Pairing of 24 active electrons in levels of a periodic 4×4 tight-binding lattice: quasi-spin bounds

The model keeps five levels at ε = 0, 2, 4, 6, 8 (in model units), with room for Ω = 1, 4, 6, 4, 1 time-reversed pairs. All 24 electrons are paired (seniority 0). With p_j pairs in level j, and S₊ = Σ S_j₊ creating a pair in any state,
H = 4 p₂ + 8 p₃ + 12 p₄ + 16 p₅ − G S₊S₋, G = 0.8.
Bound the lowest energy E in this sector.

Bounds are rounded outwards (lower ones down, upper ones up), and the terms that go into them to the safe side. Gaps come from the printed numbers, unless stated otherwise.

The levels are quasi-spins 1/2, 2, 3, 2, 1/2, with S_j₊S_j₋ = p_j(Ω_j − p_j + 1). The Fermi sea p = (1, 4, 6, 1, 0) gives E ≤ 76 − 0.8·(1·1 + 4·1 + 6·1 + 1·4) = 64. The total quasi-spin is ≤ 8, so its Casimir gives S₊S₋ ≤ 12·5 = 60 and E ≥ 76 − 0.8·60 = 28. The state φ that attains 60 fills each level to 3/4, and has energy (3/4)·128 − 48 ≤ 48.00.

Pair vibrations (RPA). Close the lowest three levels, with eleven pairs and energy 64. Let b = S_j₋/√Ω_j above and S_j₊/√Ω_j below. Then b†b is at most the number of excitations and [b, b†] ≤ 1, so Bogoliubov's sum of squares for true bosons, if stable, still bounds H from below. Give the bosons the coupling 0.16, and bound the other 0.64 of G by the Casimir. The modes solve
1/z + 4/(z − 4) + 6/(z − 8) + 4/(12 − z) + 1/(16 − z) = 1/0.16.
At z = 10.745 the left side is at most 0.0931 + 0.5931 + 2.1858 + 3.1873 + 0.1903 < 1/0.16, so this chemical potential is stable, and the roots below that are ≤ 0.131, 4.56 and 9.688. Their shifts from the closed levels give the zero-point energy, and the extra pair counts at the chemical potential, so E ≥ 64 + 10.745 − (0.131 − 0) − (4.56 − 4) − (9.688 − 8) − 0.64·60 ≥ 33.96.

Cauchy–Schwarz. Here the hole ordering S₊S₋ = S₋S₊ + 8 does better. With weights w = 0.045, 0.23, 0.322, 0.271, 0.132 of sum 1, S₋S₊ ≤ Σ S_j₋S_j₊/w_j, so H ≥ Σ f_j(p_j) − 6.4 with convex f_j:
f₁ = −(0.8/0.045)(p + 1)(1 − p), increments 17.78
f₂ = 4 p − (0.8/0.23)(p + 1)(4 − p), increments −2.96, 4.00, 10.96, 17.91
f₃ = 8 p − (0.8/0.322)(p + 1)(6 − p), increments −1.94, 3.03, 8.00, 12.97, 17.94, 22.91
f₄ = 12 p − (0.8/0.271)(p + 1)(4 − p), increments 6.10, 12.00, 17.90, 23.81
f₅ = 16 p − (0.8/0.132)(p + 1)(1 − p), increments 22.06
The 12 smallest increments end at 17.91 (next: 17.94) and give p = (1, 4, 4, 3, 0), so E ≥ 0 + 16 + 7.155 + 24.191 − 6.061 − 6.4 ≥ 34.88.

Two-level pieces. Write H as a sum of four pieces, each with one step of the spectrum and a share of G, so that E is at least the sum of their minima. With q pairs above level k, a piece is tridiagonal in q, for two quasi-spins that Perron–Frobenius makes maximal.
k | piece | quasi-spins | q | lowest ≥
1 | 4 q − 0.008 S₊S₋ | 1/2, 15/2 | 11 to 12 | 43.551
2 | 4 q − 0.24 S₊S₋ | 5/2, 11/2 | 7 to 11 | 16.454
3 | 4 q − 0.368 S₊S₋ | 11/2, 5/2 | 1 to 5 | −9.174
4 | 4 q − 0.184 S₊S₋ | 15/2, 1/2 | 0 to 1 | −9.364
Piece 1 has diagonal (43.552, 47.616) and off-diagonal −0.008·(√48). Shifted by −43.551, its pivots are 0.00100, 0.99 > 0.
Piece 2 has diagonal (18.4, 22.4, 27.36, 33.28, 40.16) and off-diagonal −0.24·(√160, √216, √180, √88). Shifted by −16.454, its pivots are 1.95, 1.21, 0.625, 0.232, 1.9 > 0.
Piece 4 has diagonal (−8.832, −6.304) and off-diagonal −0.184·(√48). Shifted by 9.364, its pivots are 0.532, 0.0053 > 0.
Summing all four, E ≥ 41.46.

Barta. No off-diagonal element of H is positive, so E is at least the least local energy Hψ/ψ of any ψ > 0. With the amplitude Π x_j^p_j on each placement of the 12 pairs, Hψ/ψ = Σ 2ε_j p_j − G[12 + (Σ p_j/x_j)(Σ (Ω_j − p_j) x_j)]. For x = 1, 0.814, 0.633, 0.438, 0.322, the five lowest of the 41 fillings p and the highest are
(0, 1, 6, 4, 1): 116 − 0.8·(12 + 22.946·3.442) ≥ 43.21
(1, 0, 6, 4, 1): 112 − 0.8·(12 + 22.717·3.256) ≥ 43.22
(1, 4, 2, 4, 1): 96 − 0.8·(12 + 21.312·2.532) ≥ 43.23
(1, 4, 3, 4, 0): 88 − 0.8·(12 + 19.786·2.221) ≥ 43.24
(1, 4, 6, 1, 0): 76 − 0.8·(12 + 17.676·1.636) ≥ 43.26
(0, 4, 6, 1, 1): 92 − 0.8·(12 + 19.7814·2.314) ≥ 45.78
So E ≥ 43.21.

The projected BCS state (S₁₊ + 0.79 S₂₊ + 0.6 S₃₊ + 0.42 S₄₊ + 0.29 S₅₊)¹²|0⟩/12! has a squared norm of about 0.00722, the t¹² coefficient of (1 + t) (1 + 0.6241 t)⁴ (1 + 0.36 t)⁶ (1 + 0.1764 t)⁴ (1 + 0.0841 t). It has ⟨p⟩ ≈ 0.913, 3.46, 4.70, 2.50, 0.425 and, from unrounded values, Σ 2ε_j⟨p_j⟩ ≤ 88.25422 and ⟨S₊S₋⟩ ≥ 55.22069, so E ≤ 88.25422 − 0.8·55.22069 ≤ 44.0777. Barta's least and greatest local energies Hψ/ψ for a converged ψ > 0 (41 components, 10 ms) give 44.0727 ≤ E ≤ 44.0728, with ⟨p⟩ ≈ 0.912, 3.46, 4.68, 2.51, 0.427. That upper bound is a gain of 19.9272 on the sea, of which this projected state misses 0.025%.

The column G = 0.8 gives the gap from each lower bound above to 44.0728, as a share of that gain. The other two use their own gains, and retuned, unrounded bounds.
method | G = 0.2 | G = 0.8 | G = 3.2 | time
Casimir | 825% | 81% | 15% | <1 ms
bosons | 211% | 51% | 10% | 80 ms
Cauchy–Schwarz | 175% | 46% | 26% | 80 ms
two-level pieces | 108% | 13% | 0.77% | 60 ms
Barta | 74% | 4.3% | 0.18% | 10 ms